Delsarte–Yudin and Cohn–Woo three-point bounds for 13 particles on the sphere S⁴ with the Riesz repulsion 1/r⁴

N = 13 classical particles lie on the unit sphere in ℝ⁵, and r is the chord between two. The energy E sums 1/r⁴ over all 78 pairs, and E₀ is its minimum.

Bounds are rounded outwards (lower ones down, upper ones up). The percentages that pairs and triples leave or close come from the printed bounds, and shares of the slack are rounded so that they add up.

With t = x·y = 1 − r²/2, a pair has f(t) = 1/(2 − 2t)². The zonal polynomials of S⁴ are P₁ = t, P₂ = (5t² − 1)/4, P₃ = (7t³ − 3t)/4, P₄ = (21t⁴ − 14t² + 1)/8, … By the addition theorem, each structure factor S_k = 1 + (2/13) Σ_pairs P_k(t) is a sum of squares. For h = Σ c_k P_k,
E = 84.5 c₀ − 6.5 h(1) + Σ_pairs (f − h) + 6.5 Σ_(k≥1) c_k S_k,
so E₀ ≥ 84.5 c₀ − 6.5 h(1) if h ≤ f and c₁, c₂, … ≥ 0.

Where should h touch f? The uniform moments are ⟨t^j⟩ = 0, 1/5, 0, 3/35, … If S₁ to S_m vanished, a particle's 12 partners would have Σ t^j = 13⟨t^j⟩ − 1 = −1, 8/5, −1, 4/35, … up to j = m. Rule m, the Gauss or Radau quadrature for these sums, puts w partners at each root t of a polynomial. As f's derivatives are nonnegative, its Hermite interpolant there is an h ≤ f. Each has c_k ≥ 0, and proves E₀ ≥ 6.5 Σ w f. The last column is the rule's own 1 + Σ w P_(m+1)(t), which no real configuration can make negative. All entries are calculated from the unrounded t and w.
m | polynomial | t (w) | f(t) | lower bound | S_(m+1)
1 | 12t + 1 | −1/12 (12) | 0.2130 | 16.61 | −1.9
2 | (t + 1)(55t − 3) | −1 (1.57), 0.055 (10.43) | 0.06250, 0.2797 | 19.60 | −0.99
3 | 35t² + 20t − 3 | −0.695 (3.03), 0.123 (8.97) | 0.08704, 0.3253 | 20.679 | 1.6
At m = 4, the rule has a root outside (−1, 1). Rule 3 has S₅ = 2.1, S₆ = 0.24, S₇ = 0.56, S₈ = 1.3, S₉ = 1.2, and nothing negative up to k = 16, so by duality those degrees add nothing.

For an explicit h of degree 3, round the nodes to −0.7, −0.7, 0.1, 0.1 (doubled where h is tangent). Calculated unrounded and shown to 5 decimals, f's divided differences are
order 0: 0.08651, 0.08651, 0.30864, 0.30864
order 1: 0.10177, 0.27767, 0.68587
order 2: 0.21988, 0.51025
order 3: 0.36297
h = 0.08651 + 0.10177(t + 0.7) + 0.21988(t + 0.7)² + 0.36297(t + 0.7)²(t − 0.1)
= 0.2477 + 0.53664t + 0.69173t² + 0.36297t³
= 0.38605 + 0.69219 P₁ + 0.55339 P₂ + 0.20741 P₃.
Here f − h = (t + 0.7)²(t − 0.1)² f⁽⁴⁾(ξ)/24 ≥ 0, h(1) = 1.83904 and E₀ ≥ 20.66.

Could real particles follow rule 3? Call its shells A, B. The polynomials ℓ_a = Σ ℓ_ak P_k that are 1 on shell a and 0 on the others are 0.1508 − 1.2223 P₁, 0.8492 + 1.2223 P₁. Sums of their products would be uniform averages, so a pair in shell c, at t, would carry 13 Σ ℓ_ak ℓ_bk P_k(t)/n_k − ℓ_a(1)δ_bc − ℓ_b(1)δ_ac triangles with the other sides a and b, where n_k = 1, 5 counts harmonics. The table uses the unrounded t and ℓ.
ab on c | Gram determinant | count
AA on A | −1.119 | −0.26
AB on A | 0.138 | 2.292
BB on A | 0.466 | 6.676
AA on B | 0.138 | 0.775
AB on B | 0.466 | 2.257
BB on B | 0.958 | 5.711
The count is negative for AA on A. About one particle, each of its B partners would see others at azimuthal cosines −0.721 (×2.257), 0.11 (×5.711), so (from the unrounded values) their structure factors on S³ would start 0, 0, 0.32, 1.57, 2.13, 0.04.

For three distinct particles x, y, z let u = x·y, v = x·z, p = y·z − uv and q = (1 − u²)(1 − v²). The zonal polynomials of the azimuths about x become Q₀ = 1, Q₁ = p, Q₂ = (4p² − q)/3, Q₃ = 2p³ − pq, Q₄ = (16p⁴ − 12p²q + q²)/5, Q₅ = (16p⁵ − 16p³q + 3pq²)/3, … Averaged over triples, M_k[i, j] = 11⟨u^i v^j Q_k⟩ + ⟨u^(i+j) (1 − u²)^k⟩ is positive semidefinite, by the same addition theorem, and the Gram determinant requires q ≥ p². A semidefinite program adds this up to total degree D, and interval arithmetic verifies its bound.
D | moments | nearest shells t (w) with w > 0.06, uncertified | lower bound | seconds
6 | 22 | −1 (0.3), −0.65 (2.6), −0.04 (2.2), 0.16 (6.9) | 20.851 | 0.2
8 | 40 | −0.68 (2.9), −0.24 (0.9), 0.11 (5.8), 0.23 (2.4) | 21.1025 | 0.4
10 | 66 | −0.76 (0.8), −0.62 (2.3), −0.05 (1.6), 0.15 (6.1), 0.24 (1.1) | 21.1113 | 0.4
12 | 101 | …, −0.63 (2.6), −0.32 (0.4), −0.01 (1.7), 0.17 (6.7), 0.3 (0.1) | 21.1173 | 0.8
14 | 146 | …, −0.67 (1.4), −0.58 (1.7), −0.06 (1), 0.16 (7.1), 0.25 (0.5) | 21.1211 | 9.2
16 | 203 | …, −0.58 (2.1), −0.18 (0.3), 0.04 (0.9), 0.16 (7.3), 0.3 (0.1) | 21.1225 | 31

The best of 1000 numerical descents has, numerically, 3 kinds of site (9 + 3 + 1). Its pairs lie at t = −0.72594 (×9), −0.68408 (×3), −0.55636 (×9), −0.09826 (×9), 0.12097 (×9), 0.15405 (×18), 0.15433 (×9), 0.20194 (×3), 0.23573 (×9), where f = 0.08392, 0.08815, 0.1032, 0.2073, 0.3235, 0.3493, 0.3496, 0.3925, 0.4280 (at the unrounded t). Its verified energy gives 21.1225 ≤ E₀ ≤ 21.1898. Pairs alone leave 2.4% of the upper bound. Triples close 33.7% of that at D = 6, 82.9% at D = 8, 84.6% at D = 10, 85.8% at D = 12, 86.6% at D = 14 and 86.8% at D = 16, leaving 0.32%.

At D = 8 the gain over pairs (uncertified) falls to 69% without M₀, 36% without M₁ and 78% without M₂. It stays above 95% without any one of q ≥ p², M₃ and M₄. At D = 16, S₁ to S₅ are 0, 0.0023, 0.23, 1.3, 2.0 in the relaxed optimum (where 0 means under 10⁻⁴) and 0.00010, 0.0029, 0.21, 1.3, 1.9 in the trial. On the trial, the certificate's slack comes from penalized triangles (61%), M₂ (21%), M₃ (7%), M₁ (7%) and smaller terms (4%). No pair's slack can exceed the gap, so interval bounds on it show that a ground state has every r ≥ 0.59.